Bounds on the magnetization of the Kondo–Hubbard model on the sawtooth chain at n = 1

Spin-½ electrons move on an infinite one-dimensional lattice with sites A and B in each cell. Each site i also has a localized spin ½, labelled i′. Each cell's bonds, with the far end's cell offset in brackets, are of two types:
  α (base): A–A(1), with t = 1
  β (teeth): A–B, B–A(1), with t = 2
Coordination numbers are 4 for A, and 2 for B.

  H = −Σ_bonds t T_ij + Σ_sites [U d_i + J_K S_i·S_i′],

with T_ij = Σ_σ (c†_iσ c_jσ + h.c.), n_i = n_i↑ + n_i↓, d_i = n_i↑ n_i↓ and S_i the spin at i. Here U = 6 and J_K = 6. There is n = 1 electron per site. Let m be twice the total Sᶻ per site, and e(m) the lowest energy per site at that m. How large can m be in a ground state, with and without a field term −b m?

Bounds are rounded outwards (lower ones down, upper ones up), the lines' intercepts down and trial values Φ up. Percentages come from the printed numbers, and the percentage of saturation is rounded up.

Lower bounds come from Anderson's argument. In a symmetry-averaged state equivalent terms have equal means, so one cell of H − μ Σ n_i − 2bSᶻ has the same mean as any cluster operator h with the same total coefficient for each type of term. That mean is at least the lowest level of h over all particle numbers. The coefficients are optimized on the sites A0 B0 A1, and then on A0 B0 A1 B1 A2, there with T_ij and S_i·S_j allowed on further pairs, in 6 s a point. Sites are named by position, so B1 is site B of cell 1. Upper bounds are from matrix-product states of bond dimension up to 56. The gap between the two is given relative to the energy 0.313 that the lowest trial state gains over uncorrelated sites, filled at random so as to minimize just the on-site terms. These have energy −4.500.

At m = 1/2, with sites numbered from 1 as listed, the coefficients on three sites, at μ = 4.26 and b = 2.27, round to
  h = −T_13 − 4(T_12 + T_23)/2 + 6(S_1·S_1′ + S_3·S_3′)/2 + 6 S_2·S_2′ + 6(d_1 + d_3)/2 + 6 d_2 − 4.26(n_1 + n_3)/2 − 4.26 n_2 − 4.54(Sᶻ_1 + Sᶻ_3)/2 − 4.54(Sᶻ_1′ + Sᶻ_3′)/2 − 4.54 Sᶻ_2 − 4.54 Sᶻ_2′.
With 0, 1, 2, … electrons the lowest levels are about −4.54, −12.37, −16.91, −18.454, −17.45, −14.77, −9.58. The proved minimum gives e ≥ [−18.4542 + 4.26 × 2 + 2.27]/2 ≥ −3.833. A separate certificate, not shown, has less rounded coefficients, and its own minimum over all particle numbers gives −3.832.

At m = 5/3, the coefficients on three sites, at μ = 3.79 and b = 4.413, round to
  h = −T_13 − 4(T_12 + T_23)/2 + 6(S_1·S_1′ + S_3·S_3′)/2 + 6 S_2·S_2′ + 6(d_1 + d_3)/2 + 6 d_2 − 3.79(n_1 + n_3)/2 − 3.79 n_2 − 8.826(Sᶻ_1 + Sᶻ_3)/2 − 8.826(Sᶻ_1′ + Sᶻ_3′)/2 − 8.826 Sᶻ_2 − 8.826 Sᶻ_2′.
The levels are about −8.83, −17.42, −20.64, −22.232, −22.232, −18.67, −11.99. The proved minimum gives e ≥ [−22.2321 + 3.79 × 2 + 4.413 × 10/3]/2 ≥ 0.028.

The table's other lower bounds, including all those on 5 sites, come from separate certificates that are not shown. Unless stated otherwise, what follows uses the better lower bound in each row. Full polarization is m = 2. Each certificate holds at every m, as a line of slope b below e(m).
m | lower bound, 3 sites | lower bound, 5 sites | upper bound | gap | the better bound's line
0 | −4.954 | −4.816 | −4.813 | 0.96% | −4.816
1/2 | −3.832 | −3.623 | −3.586 | 12% | −4.87 + 2.493m
1 | −2.525 | −2.301 | −2.231 | 22% | −5.238 + 2.937m
4/3 | −1.443 | −1.190 | −1.130 | 19% | −6.212 + 3.766m
3/2 | −0.707 | −0.551 | −0.511 | 13% | −6.346 + 3.863m
5/3 | 0.028 | 0.114 | 0.144 | 9.6% | −6.813 + 4.156m
The fully polarized state is a single product state, with e(2) = 1.5 exactly.

Without a field, no line may lie above a trial energy at the ground state's m. Here the state with m = 0 reaches −4.813, so m ≤ (−4.813 + 4.870)/2.493 ≤ 0.03. That is 2% of saturation at most. By convexity and spin reversal e(0) is the minimum, so full polarization costs at least 1.500 + 4.813 = 6.313 and at most 1.500 + 4.816 = 6.316 per site. To beat the state with m = 5/3, saturation needs b ≥ (1.500 − 0.144)/(1/3) ≥ 4.068.

In a field, m minimizes e − bm. A line a + sm and a trial value Φ of e − bm then require a + (s − b)m ≤ Φ.
  At b = 1 the state with m = 0 reaches −4.813, so m ≤ (−4.813 + 4.870)/(2.493 − 1) ≤ 0.04.
  At b = 1.5 the state with m = 0 reaches −4.813, so m ≤ (−4.813 + 4.870)/(2.493 − 1.5) ≤ 0.06.
  At b = 2.5 the state with m = 1/2 reaches −4.836, so m ≤ (−4.836 + 5.238)/(2.937 − 2.5) ≤ 0.92.
  At b = 3.5 the state with m = 4/3 reaches −5.796, so m ≥ (−5.796 + 5.238)/(2.937 − 3.5) ≥ 0.99 and m ≤ (−5.796 + 6.346)/(3.863 − 3.5) ≤ 1.52.

Convexity also brackets the field that holds a given m between chords:
  m = 1/2: b ≥ (−3.623 + 4.813)/0.5 ≥ 2.38 and b ≤ (−2.231 + 3.623)/0.5 ≤ 2.79
  m = 1: b ≥ (−2.301 + 3.586)/0.5 ≥ 2.57 and b ≤ (−1.130 + 2.301)/(1/3) ≤ 3.52
  m = 4/3: b ≥ (−1.190 + 2.231)/(1/3) ≥ 3.12 and b ≤ (0.144 + 1.190)/(1/3) ≤ 4.01
  m = 3/2: b ≥ (−0.551 + 1.130)/(1/6) ≥ 3.47 and b ≤ (1.500 + 0.551)/0.5 ≤ 4.11
  m = 5/3: b ≥ (0.114 + 0.511)/(1/6) ≥ 3.75 and b ≤ (1.500 − 0.114)/(1/3) ≤ 4.16